Bounding an observable with 2-RDM conditions: 7 electrons in 7 orbitals of CrCN

CrCN. It lies along z. Bond lengths in Å: Cr–C 1.97. We keep 7 electrons in 7 atom-centred combinations of ROHF/def2-SVP orbitals of the sextet, and freeze the other 30. They are 1 = sd(Cr→C), 2 = sp(C→Cr), 3 = sd(Cr), 4 = dyz(Cr), 5 = dxz(Cr), 6 = dxy(Cr), 7 = dx²−y²(Cr).

H = Σ h_pq E_pq + ½ Σ (pq|rs)(E_pq E_rs − δ_qr E_ps), where E_pq = a_p†a_q + b_p†b_q, and a and b annihilate up and down electrons. Our bounds are for this finite model, defined by these rounded integrals, with h_pq = h_qp, (pq|rs) = (qp|rs) = (rs|pq) and all others zero. All energies are in millihartree.
h11 = −2600, h22 = −2698, h33 = −3195, h44 = −3705, h55 = −3705, h66 = −3688, h77 = −3688, h12 = −179, h13 = 762, h23 = −60
(11|11) = 351, (11|22) = 283, (11|33) = 405, (11|44) = 457, (11|55) = 457, (11|66) = 445, (11|77) = 445, (22|22) = 680, (22|33) = 303, (22|44) = 331, (22|55) = 331, (22|66) = 313, (22|77) = 313, (33|33) = 518, (33|44) = 583, (33|55) = 583, (33|66) = 574, (33|77) = 574, (44|44) = 747, (44|55) = 690, (44|66) = 692, (44|77) = 692, (55|55) = 747, (55|66) = 692, (55|77) = 692, (66|66) = 752, (66|77) = 721, (77|77) = 752
(12|12) = 13, (13|13) = 81, (14|14) = 14, (15|15) = 14, (16|16) = 13, (17|17) = 13, (23|23) = 5, (24|24) = 4, (25|25) = 4, (26|26) = 1, (27|27) = 1, (34|34) = 14, (35|35) = 14, (36|36) = 29, (37|37) = 29, (45|45) = 28, (46|46) = 29, (47|47) = 29, (56|56) = 29, (57|57) = 29, (67|67) = 16
(11|12) = −5, (11|13) = −91, (11|23) = 11, (22|12) = 33, (22|13) = −47, (22|23) = −18, (33|12) = −6, (33|13) = −137, (33|23) = 20, (44|12) = −8, (44|13) = −178, (44|17) = 5, (44|23) = 25, (44|27) = −3, (44|37) = −14, (55|12) = −8, (55|13) = −178, (55|17) = −5, (55|23) = 25, (55|27) = 3, (55|37) = 14, (66|12) = −10, (66|13) = −163, (66|23) = 28, (77|12) = −10, (77|13) = −163, (77|23) = 28
(12|13) = 3, (12|23) = −2, (13|23) = −10, (14|24) = 1, (14|34) = −6, (14|47) = −8, (14|56) = 8, (15|25) = 1, (15|35) = −6, (15|46) = 8, (15|57) = 8, (16|26) = −2, (16|36) = −9, (16|45) = −5, (17|27) = −2, (17|37) = −9, (24|47) = −2, (24|56) = 2, (25|46) = 2, (25|57) = 2, (26|36) = 4, (26|45) = 3, (27|37) = 4, (34|47) = 4, (34|56) = −4, (35|46) = −4, (35|57) = −4, (36|45) = 14, (46|57) = 13, (47|56) = −13

We want two-sided bounds on A = E32, the bond order between sp(C→Cr) and sd(Cr), in the lowest sextet. Which conditions matter for it? The variational 2-RDM (two-electron reduced density matrix) lower bound, or bootstrap, is a semidefinite program. Its unknowns are the one- and two-body moments (expectation values), and it minimizes ⟨H⟩ under conditions that the true state meets. The moments that it finds, the minimizer, need not be those of any state. They can be taken real, and averaged over spin rotations and the changes of orbitals' signs that leave H unchanged. For an open shell, averaging over rotations makes the program smaller but the bound weaker. We start with the sum rules ⟨N⟩ = 7, ⟨E_pq N⟩ = 7⟨E_pq⟩ and ⟨S²⟩ = 35/4, and with ⟨O†O⟩ ≥ 0 for every O that removes two electrons (the P condition), adds two (Q) or moves one (G). To bound A, we minimize ⟨A⟩ or ⟨−A⟩ instead, with the ceiling ⟨H⟩ ≤ −13462.81, which is just above the energy of CI in the configurations 0211111, 1111111, 2011111 and 2101111. We build several such CI states with the help of the exact eigenvector, and pick one with a small error. At each step we try further conditions, going on to larger ones, up to a limit, if none gains much. We shortlist them by their results, and from that list keep the cheapest that narrows the range at least nine tenths as much as the best. Tables also give the gain in the energy bound.

For orbital 1, say, α1 = a1†a1, β1 = b1†b1, α1′ = 1 − α1, n1 = E11, m1 = 2 − n1, q1 = n1 − 1, S1 is its spin, and s1 projects on single occupation. A configuration lists the number of electrons in each orbital. We compare with a trial state, here the lowest sextet eigenvector, at −13463.201. Its main configurations, with their weights rounded down, are 0211111 64.4%, 1111111 33.2%, 2011111 2.0%, 2101111 0.09%, 0121111 0.03%, 1021111 0.02%. Numbers are computed in floating point unless they are called proved. Proved bounds are rounded outwards. Unproved energies and gains can be off by 1 in their last digit, as we round them so that they add up. Working uses the printed numbers, an expectation value given without working uses the unrounded moments, and a 0 may be a small number rounded.

The trial state has ⟨A⟩ = −0.0348. Adding λA to H, made Hermitian, would change its energy by λ⟨A⟩ − ½χλ² to second order, with χ = 1.96 per hartree. So actual states with a small extra energy g can shift ⟨A⟩ by about √(2χg). P, Q and G bound the energy by −13465.160, which is g = 2.350 below the ceiling, and that suggests a range of ±0.0960. Diagonalizing H + λA for all λ shows that actual sextet states within that g shift it by −0.0970 and +0.0948 at most.

Step 1. The range is −0.1410 to 0.0504, a width of 0.1914. We always look at the end that is further from the trial state's value. Here that is the lower end, the minimizer of ⟨A⟩. We show a few of the moments, rounded, in units of 10⁻⁴. We mostly pick ones that differ a lot from the trial state's, or that A or a test below depends on.
moment | meaning | trial state | minimizer
s3 | sd(Cr) singly occupied | 9982 | 9627
n1m2 | electrons in sd(Cr→C) times holes in sp(C→Cr) | 4187 | 4407
S2·S3 | spin correlation of sp(C→Cr) and sd(Cr) | −379 | −647
S3·S7 | spin correlation of sd(Cr) and dx²−y²(Cr) | 2491 | 2435
E13 | an electron from sd(Cr) to sd(Cr→C) | 145 | 769
E32 | an electron from sp(C→Cr) to sd(Cr) | −348 | −1410
E13² | a pair from sd(Cr) to sd(Cr→C) | −11 | −226
Against the trial state, the minimizer changes the terms of H that move no electrons by +2.99. Among the others, it saves most on moving an electron from sp(C→Cr) to sd(Cr) (−9.34).

In the first two steps we search separately for broken equations ⟨[H, E_pq]⟩ = 0, and may reserve a numbered test for one of them, even if other kinds of test promise more. To find the other numbered tests, we scan thousands of simple inequalities at the minimizer, and pick a few that it breaks, favouring short ones with a large estimated gain.

(1) An eigenstate's energy doesn't change to first order when sd(Cr→C) is rotated into sd(Cr), so ⟨[H, E31]⟩ = 0. We write out the commutator's largest terms, with the moments as plain numbers, and add the others last.
⟨[H, E31]⟩ = ⟨134 − 137 s3 + 42 E12 + 182 E32 + 46 n1m2 − 46 m2 − 20 n1 + …⟩ = 134 − 137(0.9627) + 42(0.7587) + 182(−0.141) + 46(0.4407) − 46(0.3973) − 20(0.4135) + (−20.39) ≈ −18.35, which is impossible.

(2) The spin of dx²−y²(Cr) can couple to sd(Cr) only while that holds one electron, and S3·S7 is −¾ in a singlet and ¼ in a triplet. So S3·S7 ≤ ¼ s3.
⟨¼ s3 − S3·S7⟩ = ¼(9627) − 2435 = −28.25, which is impossible. The trial state gives 4.8.

(3) X = α1 + α3 − α2′ takes integer values, so X(X − 1) ≥ 0.
⟨½X(X − 1)⟩ = ⟨α2′ − α1α2′ + α1α3 − α2′α3⟩ = 1986 − 1938 + 1161 − 1225 = −16, which is impossible. The trial state gives 6.8.

Erdahl's T1 condition is ⟨O†O + OO†⟩ ≥ 0 for any sum O of products of three annihilators. The three-body terms cancel. T2 is like T1, but for products of a creator followed by two annihilators. T2′ extends T2 by letting each of its two squares add its own single annihilators, on any of the same orbitals, to O. Three sets in braces give the orbitals for each of O's three factors. Doublet or quartet limits O to that spin. The Brillouin conditions are ⟨[H, E_pq]⟩ = 0, which holds in any eigenstate.
A condition's cost is its number of Lagrange multipliers: one for an equation or inequality, and r(r + 1)/2 for each spin block with r rows, which makes 3724 for P, Q and G.
To search for good orbitals for a type of condition, we estimate the gains of many choices for the end that we look at, solve with up to three of the most promising, and list the best for that end. Other candidates may just take the orbitals of a numbered test. In all we solve with 14 conditions, and list 8.
condition | cost | energy gain | least ⟨A⟩ | greatest ⟨A⟩ | width
(3) alone | 1 | 0.142 | −0.1383 | 0.0481 | 0.1864
(2) alone | 1 | 0.082 | −0.1394 | 0.0491 | 0.1885
(1) alone | 1 | 0.000 | −0.0816 | −0.0101 | 0.0715
Brillouin conditions | 21 | 0.000 | −0.0745 | −0.0151 | 0.0594
T2′ on {3}†{7}{1,3} | 58 | 0.055 | −0.1396 | 0.0496 | 0.1892
T1 on {2}{1,3}{1,3,5,6} | 93 | 0.938 | −0.1159 | 0.0338 | 0.1497
doublet T2 on {4,5,6}†{1,3}{2,3} | 231 | 0.799 | −0.1194 | 0.0367 | 0.1561
T2 on {4,5,6}†{1,3}{2,3} | 276 | 0.799 | −0.1194 | 0.0367 | 0.1561
The Brillouin conditions close 0% of the energy gap, but 69% of the range. We keep (1) alone.

Step 2. We look at the lower end, the minimizer of ⟨A⟩.
moment | meaning | trial state | minimizer
s3 | sd(Cr) singly occupied | 9982 | 9645
S1·S2 | spin correlation of sd(Cr→C) and sp(C→Cr) | −2432 | −2606
S2·S3 | spin correlation of sp(C→Cr) and sd(Cr) | −379 | −632
E32 | an electron from sp(C→Cr) to sd(Cr) | −348 | −816
E32n3 | an electron from sp(C→Cr) to sd(Cr), times electrons in sd(Cr) | −225 | −649

(4) An eigenstate's energy doesn't change to first order when sp(C→Cr) is rotated into sd(Cr), so ⟨[H, E32]⟩ = 0.
⟨[H, E32]⟩ = ⟨−104 E12 − 88 E32E13 + 24 + 20 s3 + 205 E32n3 + 162 E32 − 25 m2 + …⟩ = −104(0.7628) − 88(−0.4659) + 24 + 20(0.9645) + 205(−0.0649) + 162(−0.0816) − 25(0.4069) + 10.41 ≈ −21.33, which is impossible.

(5) W = 5 S1·S2 − 3 S1·S3 vanishes unless sd(Cr→C) has an unpaired electron. If only orbital 2 has one too, W ≥ −15/4, and if only 3 has, W ≥ −¾. If both have, W is ½ in the quartet and −4 or 3 in the doublets. So W ≥ −4 s1.
⟨4 s1 + 5 S1·S2 − 3 S1·S3⟩ = 4(3555) + 5(−2606) − 3(516) = −358, which is impossible. The trial state gives 178.

Braces limit O to some orbitals. A triangle inequality says that the probabilities of an occupation pattern on three spin orbitals and of its opposite have a nonnegative sum.
We solve with 13 conditions, and list 8.
condition | cost | energy gain | least ⟨A⟩ | greatest ⟨A⟩ | width
(4) alone | 1 | 0.000 | −0.0747 | −0.0151 | 0.0596
(5) alone | 1 | 0.298 | −0.0771 | −0.0101 | 0.0670
Brillouin conditions | 21 | 0.000 | −0.0745 | −0.0151 | 0.0594
T1 on {1,2,3} | 37 | 0.870 | −0.0662 | −0.0159 | 0.0503
T2′ on {3,6} | 81 | 0.048 | −0.0803 | −0.0108 | 0.0695
doublet T2 on {1,3}†{1,3}{6,7} | 136 | 0.346 | −0.0735 | −0.0105 | 0.0630
(5) for every choice of orbitals | 210 | 0.298 | −0.0771 | −0.0101 | 0.0670
all triangle inequalities | 728 | 0.142 | −0.0801 | −0.0119 | 0.0682
We keep T1 on {1,2,3}.

Step 3. We look at the lower end, the minimizer of ⟨A⟩.
moment | meaning | trial state | minimizer
s3 | sd(Cr) singly occupied | 9982 | 9858
n1q3 | electrons in sd(Cr→C) times excess electrons in sd(Cr) | −20 | 67
S2·S3 | spin correlation of sp(C→Cr) and sd(Cr) | −379 | −567
E32 | an electron from sp(C→Cr) to sd(Cr) | −348 | −662
E13² | a pair from sd(Cr) to sd(Cr→C) | −11 | −82

(6) An orbital that is empty or doubly occupied acts as a spin ½ (Anderson's pseudospin), which adding a pair flips. W = ¼[(n1 − 1)(n3 − 1) − (E13² + E31²)] is a product of the pseudospins of sd(Cr→C) and sd(Cr). It is ¼ or −¾ if neither is singly occupied, and otherwise 0. So W ≤ ¼(1 − s3).
⟨¼(1 − s3) − W⟩ = ⟨¼ + ¼ q3 − ¼ s3 − ¼ n1q3 + ½ E13²⟩ = 2500 + ¼(64) − ¼(9858) − ¼(67) + ½(−82) = −6.25, which is impossible. The trial state gives 2.1.

(7) The spin of dxy(Cr) can couple to sd(Cr) only while that holds one electron. So S3·S6 ≤ ¼ s3.
⟨¼ s3 − S3·S6⟩ = ¼(9858) − 2482 = −17.5, which is impossible. The trial state gives 4.8.

We solve with 10 conditions, and list 8.
condition | cost | energy gain | least ⟨A⟩ | greatest ⟨A⟩ | width
(7) alone | 1 | 0.010 | −0.0656 | −0.0163 | 0.0493
quartet T2 on {1,2}†{1,3}{2,3} | 21 | 0.129 | −0.0649 | −0.0164 | 0.0485
Brillouin conditions | 21 | 0.000 | −0.0598 | −0.0199 | 0.0399
(6) for every choice of orbitals | 42 | 0.017 | −0.0658 | −0.0159 | 0.0499
(7) for every choice of orbitals | 42 | 0.045 | −0.0640 | −0.0165 | 0.0475
T1 on {2}{1,3}{4,5,6,7} | 172 | 0.725 | −0.0546 | −0.0198 | 0.0348
doublet T1 on {1,2}{1,2,3}{4,5,6,7} | 528 | 0.833 | −0.0520 | −0.0212 | 0.0308
all triangle inequalities | 728 | 0.002 | −0.0662 | −0.0161 | 0.0501
We keep doublet T1 on {1,2}{1,2,3}{4,5,6,7}.

For comparison, we add whole conditions to P, Q and G in place of ours.
condition | cost | energy gap | width | width with the Brillouin conditions too
all of T1 | 6958 | 0.163 | 0.0928 | 0.0217
all of T2′ | 74781 | 0.009 | 0.0793 | 0.0187

For the member of the multiplet with Sz = S, which S₊ annihilates, instead of the average over rotations, P, Q and G alone would cost 10675 and leave an energy gap of 0.000.

For the conditions that we kept, the Lagrange multipliers write A and −A as constants plus terms with nonnegative expectation values (sum-of-squares certificates, too long to print). Rounding them and the trial state, checking in exact arithmetic and rounding the result outwards proves −0.0520 ≤ ⟨A⟩ ≤ −0.0212.